¹⁰⁹Sb in the d5/2–g7/2 shell model with a contact force, spin 3/2

¹⁰⁹Sb is modelled as one proton and eight neutrons outside an inert ¹⁰⁰Sn core, in the finite basis of the orbits 1d5/2 and 0g7/2 at ε = 0 and 0.2 MeV. They interact only through the contact force −C b³ δ(r₁ − r₂), for oscillator orbitals of length b, with C = 70 MeV for pairs of isospin 0 and 50 MeV for isospin 1. Bound E, the lowest of the 296 levels with spin I = 3/2.

Bounds are rounded outwards (lower ones down, upper ones up). Gaps come from the printed numbers.

Diagonal elements of the interaction V, in MeV:
d5/2–d5/2, J = 0…5: −1.75, −1.33, −0.40, −0.75, −0.17, −1.17
d5/2–g7/2, J = 1…6: −1.88, −0.68, −0.45, −0.47, −0.20, −0.60 (T = 0) and 0, −0.06, 0, −0.14, 0, −0.37 (T = 1)
g7/2–g7/2, J = 0…7: −1.91, −1.40, −0.46, −0.66, −0.22, −0.63, −0.11, −1.09
Between J = 0 pairs in d5/2, g7/2, V ≈ [−1.75, −0.91; −0.91, −1.91].

Average over all determinants of protons (d5/2)¹, neutrons (d5/2)⁶ (g7/2)². Pair counts times means of the unrounded V, isospin 0 then 1, are 3.5·(−1.049) + 17.5·(−0.350) for d5/2–d5/2, 1·(−0.550) + 13·(−0.131) for d5/2–g7/2 and 1·(−0.273) for g7/2–g7/2. With Σε = 0.4, this centroid, taken without regard to spin, is −11.92.

H is the sum over 36 pairs of V + (ε₁ + ε₂)/8, whose lowest eigenvalues, with their (J, T), are at least −2.715 (0, 1), −2.408 (1, 0), −1.541 (1, 0) and −1.182 (5, 0). So E ≥ 36·(−2.715) ≥ −97.74. By Sasaki's bound one pair state holds at most (9 − 1)/2 = 4 pairs, so filling the multiplets gives E ≥ 12·(−2.715) + 12·(−2.408) + 12·(−1.541) ≥ −79.97.

Minimizing ⟨H⟩ over two-body density matrices that obey necessary conditions gives a lower bound. Coupled to good angular momentum, the matrix has 43 entries, with ⟨I²⟩ = 15/4 (which fixes the spin only on average) and ⟨T²⟩ ≥ 63/4. D, Q and G require ⟨O†O⟩ ≥ 0 for O = aa, a†a† and a†a, and T1 and T2 require ⟨O†O + OO†⟩ ≥ 0 for a†a†a† and a†a†a, in blocks labelled by the rank and isospin of O. Where a row's optimum clearly violates a block not yet imposed, one is named. The last row gives up isospin averaging, to fix exactly Z = 1 valence proton.
conditions | blocks, largest size | E ≥ | gap | violated eigenvalue | time
D | 14, 3 | −60.10 | 4403% | G(1, 0): −1.9 | 20 ms
DQ | 28, 3 | −60.10 | 4403% | G(1, 0): −1.9 | 40 ms
DG | 30, 4 | −19.07 | 568% | T2(1/2, 1/2): −0.18 | 60 ms
DQG | 44, 4 | −19.07 | 568% | T2(1/2, 1/2): −0.18 | 90 ms
+T1 | 63, 17 | −19.07 | 568% | T2(1/2, 1/2): −0.18 | 0.2 s
+T2 | 84, 49 | −17.46 | 418% | – | 0.8 s
+sharp Z | 88, 97 | −15.38 | 223% | – | 9 s
From above, diagonalization (3,468 states, 1 s) gives −12.99. So −15.38 ≤ E ≤ −12.99 MeV, with the lower bound from the +sharp Z row, whose own certificate isn't printed. Gaps to that upper bound are shares of 1.07 MeV, the trial state's gain below the centroid.

In the trial state, the DQG certificate's squares make up its gap of 6.08 MeV (G 57%, D 43%). Of its 16 G blocks, these matter most. Listed, from unrounded values, are the lowest eigenvalue at the DQ optimum, the MeV lost if the block is dropped, its squares' value in the trial state, and the main transitions in its leading square.
block | eigenvalue | loss | value | transitions
(3, 0) | −1.72 | 5.8 | 0.81 | 62% g7/2→g7/2, 29% d5/2→d5/2, 6% g7/2→d5/2
(1, 0) | −1.95 | 4.7 | 0.76 | 35% g7/2→g7/2, 30% g7/2→d5/2, 18% d5/2→g7/2
(5, 0) | −1.70 | 3.0 | 1.49 | 37% g7/2→g7/2, 36% g7/2→d5/2, 18% d5/2→g7/2
(6, 0) | −0.99 | 0.21 | 0.17 | 58% g7/2→d5/2, 42% d5/2→g7/2
(7, 0) | −0.56 | 0.13 | 0.18 | 100% g7/2→g7/2
(2, 0) | −1.41 | 0.063 | 0.03 | 58% g7/2→d5/2, 42% d5/2→g7/2

The orbits' occupations (uncertified), and the number of pairs in the fullest J = 0 isotriplet:
optimum | d5/2 | g7/2 | pairs
DQ | 4.64 | 4.36 | 19.19
DQG | 4.57 | 4.43 | 2.63
+T1 | 4.57 | 4.43 | 2.63
+T2 | 5.08 | 3.92 | 2.36
diagonalization | 5.30 | 3.70 | 1.44

The lowest level of each of these spins, with the same H, has these two lower bounds and upper bound:
I | DQG | +T2, proton number fixed exactly | E ≤
1/2 | −19.10 | −15.36 | −12.98
3/2 | −19.07 | −15.38 | −12.99
5/2 | −19.02 | −15.35 | −15.01
7/2 | −18.96 | −15.25 | −14.37
9/2 | −18.87 | −15.09 | −12.99
11/2 | −18.76 | −14.86 | −12.82
13/2 | −18.63 | −14.57 | −12.85
These figures can't order I = 1/2, 3/2, 7/2 or 9/2 against I = 5/2. Above the I = 5/2 level, I = 13/2 lies at 0.44 to 2.50 and I = 11/2 lies at 0.15 to 2.53 MeV. A mixture of the I = 1/2 and 5/2 trial states has the same ⟨I²⟩ as I = 3/2 and an energy of at most −13.74, so no further positivity condition could lift that spin's bound above that energy.